A Delsarte–Yudin test of the axes through a regular simplex with 7 vertices as a ground state of −ln r on ℝP⁵

N = 7 undirected axes in ℝ⁶ act as classical particles. Two at an angle θ have the distance r = sin θ. The energy E sums −ln r over all 21 pairs, and E₀ is its minimum. The candidate is the axes through the vectors in ℝ⁷ with 1 entry 6 and 6 entries −1, normalized, in the hyperplane of zero sum.

Bounds are rounded outwards (lower ones down, upper ones up).

Each has squared length 42. Moving j of the positive entries, in C(1, j) C(6, j) ways, lowers the dot product by 49j, so the inner product of the unit vectors is 1 − (7/6)j. For axes these inner products are squared.

With t = cos²θ, a pair has f(t) = −½ ln(1 − t). The zonal polynomials of ℝP⁵ are P₁ = (6t − 1)/5, P₂ = (80t² − 48t + 3)/35, P₃ = (112t³ − 120t² + 30t − 1)/21, … Decimals are calculated from unrounded values, and then rounded.
t | partners n | f | P₁ | P₂ | P₃
1/36 | 6 | 0.01408544 | −1/6 | 4/81 | −107/8748
So E/N = ½ Σ n f = 0.04225632. The candidate's structure factors S_k = 1 + Σ n P_k are S₁ = 0, S₂ = 35/27, S₃ = 1351/1458, so it's a 1-design. Any configuration's S_k are sums of squares, and for h = Σ c_k P_k,
2E/N = 7c₀ − h(1) + Σ n (f − h) + Σ_(k≥1) c_k S_k.
A bound needs h ≤ f and c₁, c₂, … ≥ 0.

Equality needs h to touch f at the candidate's value of t, tangentially. That takes degree 1, which the design's strength covers. At t = 1/36, f = 0.01408544 and f′ = 0.5142857, so the tangent is h = 0.08551401 + 0.4285714 P₁. The slack f − h = (t − 1/36)² f⁽²⁾(ξ)/2 is nonnegative, like every derivative of f.

Hence E₀/N ≥ (7c₀ − h(1))/2 ≈ (7 × 0.08551401 − 0.5140854)/2. Both slack sums vanish exactly on the candidate, so it is a ground state, and 0.042256 ≤ E₀/N ≤ 0.042257. Newton's products have no negative coefficient on P₁, P₂, …, so the proof works for every f with nonnegative derivatives: the candidate is universally optimal in Cohn and Kumar's sense.